Closed-walk bounds for the Γ-matrix Kitaev model on a bond-depleted diamond lattice, K = (3, 3, 2, 3)

Spins 3/2, each with five anticommuting Hermitian matrices Γ that square to 1, sit on an infinite diamond lattice with 1/3 of its bonds removed. Its 3D cell has six sites (A, B1, B2, C1, C2, D), and B1(−1,0,0) is B1 shifted by (−1,0,0) cells. Each cell's eight bonds form four symmetry classes:
class 1, K₁ = 3: A–B1, A–B2 (making three-site paths)
class 2, K₂ = 3: B1–C1, B2–C2 (making dimers)
class 3, K₃ = 2: A–B1(−1,0,0), A–B2(0,1,0) (making three-site paths)
class 4, K₄ = 3: C1–D(1,1,1), C2–D (making three-site paths)
A site uses a different Γ for each of its bonds in H = Σ K ΓᵢΓⱼ. Bound the ground-state energy per site, e, without assuming a flux sector.

Bounds are rounded outwards (lower ones down, upper ones up). Gaps come from the printed bounds.

Kitaev's mapping turns H into free Majorana fermions with conserved bond signs uᵢⱼ = −uⱼᵢ = ±1. For the best signs, e = −⟨|ε|⟩/2, averaged over the eigenvalues ε of Mᵢⱼ = iKuᵢⱼ. Row sums show |ε| ≤ 10. The moments μₙ = ⟨εⁿ⟩ count closed walks, and odd loops cancel against their reverses. Let w₁, w₂ be the mean product of iu around these loops, from −1 (π flux) to 1:
w₁: A–B1–A(1,0,0)–B2(1,1,0)–A(1,1,0)–B1(0,1,0)–A(0,1,0)–B2(0,1,0), one octagon a cell
w₂: A–B1–A(1,0,0)–B1(1,0,0)–A(2,0,0)–B2(2,1,0)–A(2,1,0)–B1(1,1,0)–A(1,1,0)–B1(0,1,0)–A(0,1,0)–B2(0,1,0), two dodecagons a cell
With ΣK² = 26 at A, 22 at B1, 18 at C1 and 18 at D,
  μ₂ = 62/3
  μ₄ = 2098/3
  μ₆ = 83996/3
  μ₈ = 3695698/3 + 3456w₁
  μ₁₀ = 172661012/3 + 604800w₁
  μ₁₂ = 8396571700/3 + 67423104w₁ + 373248w₂

Cauchy–Schwarz gives e ≥ −√μ₂/2 ≥ −2.2731. An even polynomial that touches t = |ε| from above at 3 and 7 uses more:
  53361 + 9223t² − 137t⁴ + t⁶ − 42000t = (t − 3)²(t − 7)²(121 + 20t + t²) ≥ 0.
Averaging gives 42000⟨|ε|⟩ ≤ 528479/3 for any flux. So e ≥ −75497/36000 > −2.0972.

For a trial sector, take u = 1 along each bond as listed, but −1 on A–B1 and A–B2(0,1,0), repeated in every cell. Then w₁ = 1 and w₂ = 1, and this sector has μ₄ = 2098/3 and μ₆ = 83996/3. Hölder's inequality gives e ≤ −√(μ₂³/μ₄)/2 ≤ −1.7763, and polynomials under |ε| of degree 8, 12, 16, 20 and 32 give −1.9229, −1.9675, −1.9923, −2.0051 and −2.0181. An uncertified band sum is −2.0259.

Any even polynomial above |ε| on [0, 10] bounds e from below once every loop is given its worst flux. A linear program picks one of each degree, and Sturm's theorem checks it. The last two columns describe the uncertified optimum, and like the gap they use the loop relations.
degree | loop types | e ≥ | with loop relations | relative gap to −2.0181 | touches at t | w₁, w₂
2 | 0 | −2.2731 | −2.2731 | 13% | 4.5 | –
4 | 0 | −2.1971 | −2.1971 | 8.9% | 4.2, 10.0 | –
6 | 0 | −2.0919 | −2.0919 | 3.7% | 2.8, 6.5 | –
8 | 1 | −2.0807 | −2.0807 | 3.1% | 2.6, 6.3, 10.0 | −1
10 | 1 | −2.0517 | −2.0517 | 1.7% | 1.9, 5.1, 7.2 | 1
12 | 2 | −2.0481 | −2.0479 | 1.5% | 1.8, 4.9, 7.0, 10.0 | 0.37, −0.26
14 | 4 | −2.0396 | −2.0391 | 1.0% | 1.5, 4.3, 6.1, 7.3 | −0.09, 1
16 | 13 | −2.0384 | −2.0377 | 0.97% | 1.4, 4.1, 5.9, 7.3, 10.0 | 0.01, 1
18 | 21 | −2.0360 | −2.0341 | 0.79% | 1.3, 3.6, 5.3, 6.8, 7.5 | 0.04, 0.96
20 | 66 | −2.0356 | −2.0335 | 0.76% | 1.3, 3.5, 5.2, 6.7, 7.5, 10.0 | 0.003, 1
Two loops of type 1 merge into one of type 2, whose sign is their product. That relation requires 2w₁ − w₂ ≤ 1. Without the relations, the optimum at degree 12 has w₁ = 1 and w₂ = −1, which makes the left side 3.

The best lower bound is the table's entry for degree 20 with loop relations, from a separate polynomial that isn't printed. So −2.0335 ≤ e ≤ −2.0181. The 0.0154 between the bounds is too wide for this energy argument to fix the sign of w₁ or w₂.